Cutting 9H-purine into fragments: lower bounds in the Hubbard model

The molecule is C₅H₄N₄, with the SMILES c1ncc2nc[nH]c2n1. Its nine heavy atoms, numbered in that order, have one π orbital each, and the 10 bonds are 1–2–…–9, 1–9 and 4–8. The Hamiltonian is H = −t Σ hᵢⱼ + Σ εᵢnᵢ + U Σ nᵢ↑nᵢ↓, where hᵢⱼ = Σσ (c†ᵢσ cⱼσ + h.c.) hops along a bond. Here t = 1 and U = 8, so energies are in units of t. The site energy εᵢ is −0.5 on nitrogens 2, 5 and 9, −5.5 on nitrogen 7, and 0 elsewhere.

We bound E₀, the lowest energy of this finite lattice model with 10 π electrons, using interacting pieces of at most six atoms.

Bounds are rounded outwards (lower ones down, upper ones up). Gaps and percentages come from the printed numbers.

From above, the best determinant found, which breaks spin symmetry with |n↑ − n↓| up to 0.94, gives −6.831 and a Lanczos vector of spin 0 over 15,876 determinants gives E₀ ≤ −7.596, with a hopping energy of −6.02. For a lower bound, put xᵢ = nᵢ − 1 and qᵢ = xᵢ²/2. Since Σxᵢ = 1, the on-site terms equal 8Σqᵢ − 0.5x₂ − 0.5x₅ − 5.5x₇ − 0.5x₉ − 3, and any multiple μ(Σxᵢ − 1) can be subtracted. If H is cut into pieces, E₀ is at least the sum of their lowest eigenvalues, each taken over all electron numbers N and spins S (Anderson's bound).

Start with the pentagons and hexagons. Each term is shared equally among those of the two pieces that contain it. Here μ = 1.2, which leaves a constant of −1.8.

piece | how many | N, S | energy ≥
−(h₁₂ + h₁₉ + h₂₃ + h₃₄ + h₈₉) − 0.5h₄₈ + 8(q₁ + q₂ + q₃ + q₉) + 4(q₄ + q₈) − 1.2(x₁ + x₃) − 1.7(x₂ + x₉) − 0.6(x₄ + x₈) | 1 | 6, 0 | −2.158
−(h₄₅ + h₅₆ + h₆₇ + h₇₈) − 0.5h₄₈ + 4(q₄ + q₈) + 8(q₅ + q₆ + q₇) − 0.6(x₄ + x₈) − 1.7x₅ − 1.2x₆ − 6.7x₇ | 1 | 6, 0 | −4.185

So E₀ ≥ −1.8 − 2.158 − 4.185 = −8.143. The pieces' ground states disagree: ⟨h₄₈⟩ is 0.43 in {1, 2, 3, 4, 8, 9} but 0.77 in {4, 5, 6, 7, 8} (the trial state has 0.66). Moving a little of a term to the piece where it contributes the higher energy raises the sum.

The next table tunes the shares, then adds a free-electron piece that spans the whole graph (its minimum is −Σ|one-electron levels|), and then lets overlapping pieces trade terms Sᵢ·Sⱼ, xᵢxⱼ and longer hops that cancel in the sum. Each entry has its own tuned μ.

pieces | how many | atoms in each | equal | tuned | free piece | trades | gap/hopping energy | seconds
bonds | 10 | 2 | −12.421 | −12.030 | −11.482 | −11.482 | 65% | 1.4
stars (an atom and its neighbours) | 9 | 3–4 | −9.352 | −8.366 | −8.366 | −8.285 | 11% | 3.0
connected triples | 13 | 3 | −9.747 | −8.750 | −8.750 | −8.673 | 18% | 5.8
pentagons and hexagons | 2 | 5–6 | −8.142 | −8.059 | −8.059 | −8.051 | 7.6% | 4.4
connected sets of four | 19 | 4 | −9.416 | −8.091 | −8.091 | −7.981 | 6.4% | 22
bonds with all their neighbours | 10 | 4–6 | −9.015 | −7.961 | −7.961 | −7.864 | 4.5% | 22

For the bonds with all their neighbours, the three steps remove 74%, 0% and 7% of the equal shares' gap. The connected sets of four end above the pentagons and hexagons, although the latter have up to six atoms.

Here is a whole certificate on the bonds with all their neighbours, with the shares from the column “tuned” rounded. Here μ = 0.15, which leaves a constant of −2.85. A piece's slack is its mean in the trial state less its bound.

piece | copies | N, S | energy ≥ | slack
−0.24h₁₂ − 0.44h₂₃ − 0.18h₃₄ + 0.36q₁ + 3.39q₂ + 3.07q₃ − 0.08q₄ − 0.14x₂ | 1 | 5, 1/2 | −0.334 | 0.037
−0.55h₁₂ − 0.29(h₁₉ + h₂₃) + 4.13q₁ + 4.15q₂ + 0.27q₃ + 0.25q₉ − 0.12x₁ − 0.3x₂ − 0.14x₃ − 0.16x₉ | 1 | 4, 0 | −0.438 | 0.041
−0.21h₁₂ − 0.43h₁₉ − 0.22h₈₉ + 3.19(q₁ + q₉) + 0.22q₂ + 0.13q₈ − 0.11x₁ − 0.1(x₂ + x₈) − 0.39x₉ | 1 | 5, 1/2 | −0.341 | 0.043
−0.28h₁₉ − 0.17h₄₈ − 0.29h₇₈ − 0.47h₈₉ + 0.32q₁ + 0.23q₄ + 1.39q₇ + 2.83q₈ + 3.96q₉ + 0.08x₁ + 0.1x₄ − 0.8x₇ + 0.01x₈ − 0.24x₉ | 1 | 6, 0 | −0.529 | 0.055
−0.27(h₂₃ + h₄₈) − 0.55h₃₄ − 0.25h₄₅ + 0.24q₂ + 4.23q₃ + 3.87q₄ + 0.35q₅ + 0.23q₈ − 0.11x₂ − 0.09(x₃ + x₈) − 0.25x₄ − 0.12x₅ | 1 | 6, 0 | −0.483 | 0.072
−0.01(h₃₄ + h₄₈ + h₅₆) − 0.02h₄₅ + 0.02q₃ + 0.19q₄ + 0.16q₅ + 0.03q₆ + 0.01q₈ − 0.01(x₄ + x₆) − 0.03x₅ | 1 | 5, 1/2 | −0.015 | 0.003
−0.26h₃₄ − 0.21h₄₅ − 0.46h₄₈ − 0.31h₇₈ − 0.2h₈₉ + 0.41q₃ + 3.66q₄ + 0.14q₅ + 1.31q₇ + 3.11q₈ + 0.4q₉ + 0.08x₃ − 0.04x₄ + 0.04x₅ − 0.75x₇ + 0.06x₈ + 0.13x₉ | 1 | 6, 1 | −0.561 | 0.068
−0.52h₄₅ − 0.98h₅₆ − 0.75h₆₇ + 0.08q₄ + 7.34q₅ + 7.62q₆ + 2.96q₇ + 0.03x₄ − 0.54x₅ − 0.16x₆ − 1.84x₇ | 1 | 5, 1/2 | −1.120 | 0.035
−0.09h₄₈ − 0.21h₆₇ − 0.38h₇₈ − 0.11h₈₉ + 0.05q₄ + 0.15q₆ + 1.94q₇ + 1.68q₈ + 0.2q₉ + 0.02(x₄ + x₆) − 1.95x₇ − 0.03x₈ + 0.01x₉ | 1 | 5, 1/2 | −1.183 | 0.028
−0.01h₅₆ − 0.04h₆₇ − 0.02h₇₈ + 0.01(q₅ + q₈) + 0.2q₆ + 0.4q₇ − 0.31x₇ | 1 | 5, 1/2 | −0.126 | 0.002

So E₀ ≥ −2.85 − 0.334 − 0.438 − 0.341 − 0.529 − 0.483 − 0.015 − 0.561 − 1.120 − 1.183 − 0.126 = −7.980. The slacks add up to 0.384, which is this certificate's gap, and 19% of that lies in the piece on {2, 3, 4, 5, 8}. The best entry in the table of all the cuts gives −7.864 ≤ E₀ ≤ −7.596.